A particle in a polyomino of 17 squares

· A · · ·
B C D E ·
F G H I ·
J K L M N
O P Q · ·

A to Q are unit squares. Bound the lowest eigenvalue λ of the continuum −∇² in the lettered region, with ψ = 0 on its walls. Which shared edges matter most to the lower bound?

Bounds are rounded outwards (lower ones down, upper ones up). Gaps and losses come from the printed bounds.

Enlarging the region lowers λ, so the enclosing 5×5 box gives λ ≥ π²(1/25 + 1/25) ≥ 0.7895. Rounding it into a disc of the same area 17 also lowers it (Faber–Krahn), so λ ≥ 2.4048²π/17 ≥ 1.068. Along a wall-to-wall chord of length ℓ, the kinetic energy is at least π²/ℓ² per unit probability. Summed over the axis-parallel chords through a point, 1/ℓ² is 1/25 + 1/25 = 2/25 in K; 1/25 + 1/16 = 41/400 in C, G, J and L; 1/16 + 1/16 = 1/8 in B, D, F and H; 1/25 + 1/9 = 34/225 in M and P; 1/16 + 1/9 = 25/144 in E, I, O and Q; 1/25 + 1 = 26/25 in A and N. So λ ≥ 2π²/25 ≥ 0.7895.

The inscribed 4×3 rectangle BCDEFGHIJKLM gives λ ≤ 25π²/144 ≤ 1.714. A better trial state mixes the normalized ground states of two rectangles, each extended by zero: u₁ on BCDEFGHIJKLM (4×3, level 1.714) and u₂ on BCDFGHJKLOPQ (3×4, level 1.714). Where they overlap, (∫uᵢuⱼ, ∫∇uᵢ·∇uⱼ) is (0.794, 0.980) for u₁u₂. These are rounded to the safe side, and ψ = u₁ + u₂ has ∫ψ² ≥ 3.588 and ∫|∇ψ|² ≤ 5.388, so λ ≤ 1.502.

Hersch's method gives each shared edge its own number p, and adds p∫ψ² over that edge to the energy on one side and −p∫ψ² on the other, which changes nothing in total. Each square then separates into intervals with these Robin coefficients at their ends (∞ at walls), and λ is at least the lowest square's level. The table gives each interval's two coefficients and its ground state, with rounded constants and coordinates measured within the square, and adds up the exact levels, each rounded down.

square | x ends: ground state | y ends: ground state | level ≥
A | (∞, ∞): sin(πx) | (−2.94, ∞): sinh(2.92(1−y)) | 9.869 − 8.545 = 1.324
B | (∞, −0.97): sin(0.299x) | (−0.57, ∞): sin(1.09(1−y)) | 0.089 + 1.184 = 1.273
C | (0.97, 0.25): cos(1.01x − 0.77) | (−0.63, 2.94): sin(0.507(1−y) + 0.17) | 1.017 + 0.256 = 1.273
D | (−0.25, 0.82): cos(0.553x + 0.42) | (−0.65, ∞): sin(0.990(1−y)) | 0.305 + 0.979 = 1.284
E | (−0.82, ∞): sin(0.722(1−x)) | (−0.73, ∞): sin(0.876(1−y)) | 0.520 + 0.767 = 1.287
F | (∞, −0.75): sin(0.845x) | (0.07, 0.57): cos(0.746y − 0.094) | 0.713 + 0.556 = 1.269
G | (0.75, 0.05): cos(0.809x − 0.75) | (0.09, 0.63): cos(0.788y − 0.11) | 0.654 + 0.621 = 1.275
H | (−0.05, 0.78): cos(0.743x + 0.067) | (0.17, 0.65): cos(0.850y − 0.20) | 0.551 + 0.722 = 1.273
I | (−0.78, ∞): sin(0.795(1−x)) | (0.07, 0.73): cos(0.816y − 0.086) | 0.631 + 0.665 = 1.296
J | (∞, −0.74): sin(0.861x) | (0.82, −0.07): cos(0.742y − 0.84) | 0.740 + 0.549 = 1.289
K | (0.74, 0.13): cos(0.860x − 0.71) | (0.83, −0.09): cos(0.728y − 0.85) | 0.740 + 0.529 = 1.269
L | (−0.13, 1.16): cos(0.804x + 0.16) | (1.26, −0.17): sin(0.797y + 0.56) | 0.646 + 0.634 = 1.280
M | (−1.16, 2.94): sinh(1.02(1−x) + 0.36) | (∞, −0.07): sin(1.52y) | −1.049 + 2.325 = 1.276
N | (−2.94, ∞): sinh(2.92(1−x)) | (∞, ∞): sin(πy) | −8.545 + 9.869 = 1.324
O | (∞, −0.73): sin(0.876x) | (∞, −0.82): sin(0.722y) | 0.767 + 0.520 = 1.287
P | (0.73, 0.17): cos(0.882x − 0.69) | (∞, −0.83): sin(0.702y) | 0.777 + 0.492 = 1.269
Q | (−0.17, ∞): sin(1.45(1−x)) | (∞, −1.26): sinh(0.907y) | 2.115 − 0.822 = 1.293

Hence λ ≥ 1.269, set by F, K and P. Subdividing tightens this. Each row below uses the optimal p on its grid for the lower bound, and Rayleigh–Ritz with piecewise biquadratic functions for the upper one. Graded parts grow as 1:3:5:… from both ends.

parts per side | numbers p | functions | lower | upper | gap/upper | time
1 | 24 | 49 | 1.277 | 1.326 | 3.7% | 9 ms
2 equal | 116 | 233 | 1.292 | 1.321 | 2.2% | 30 ms
4 equal | 504 | 1009 | 1.304 | 1.318 | 1.1% | 50 ms
8 equal | 2096 | 4193 | 1.3108 | 1.3169 | 0.46% | 0.2 s
8 graded | 2096 | 4193 | 1.3133 | 1.3164 | 0.24% | 0.3 s
16 graded | 8544 | 17089 | 1.31540 | 1.31625 | 0.065% | 1.1 s

The certificate's 1.269 closes 81% of the gap between Faber–Krahn's 1.068 and the upper bound 1.31625.

The undivided squares give 1.277 with optimal p. Here one edge at a time is held at p = 0, a plain Neumann cut, and the others are re-optimized.

edge | size of its best p | λ ≥ | loss
L–Q | 1.26 | 1.170 | 0.107
L–M | 1.16 | 1.178 | 0.099
A–C | 2.95 | 1.180 | 0.097
F–G | 0.75 | 1.189 | 0.088
H–I | 0.79 | 1.192 | 0.085
K–P | 0.83 | 1.194 | 0.083
J–K | 0.75 | 1.198 | 0.079
D–H | 0.66 | 1.205 | 0.072
C–G | 0.62 | 1.206 | 0.071
B–C | 0.96 | 1.235 | 0.042
M–N | 2.95 | 1.257 | 0.020
D–E | 0.82 | 1.258 | 0.019
J–O | 0.82 | 1.260 | 0.017
E–I | 0.73 | 1.262 | 0.015

No other edge costs more than the last row. The largest p, 2.95 at A–C (tied with one other), isn't the most needed: its two squares hold 6.0% of the best trial state, and those of L–Q hold 14%.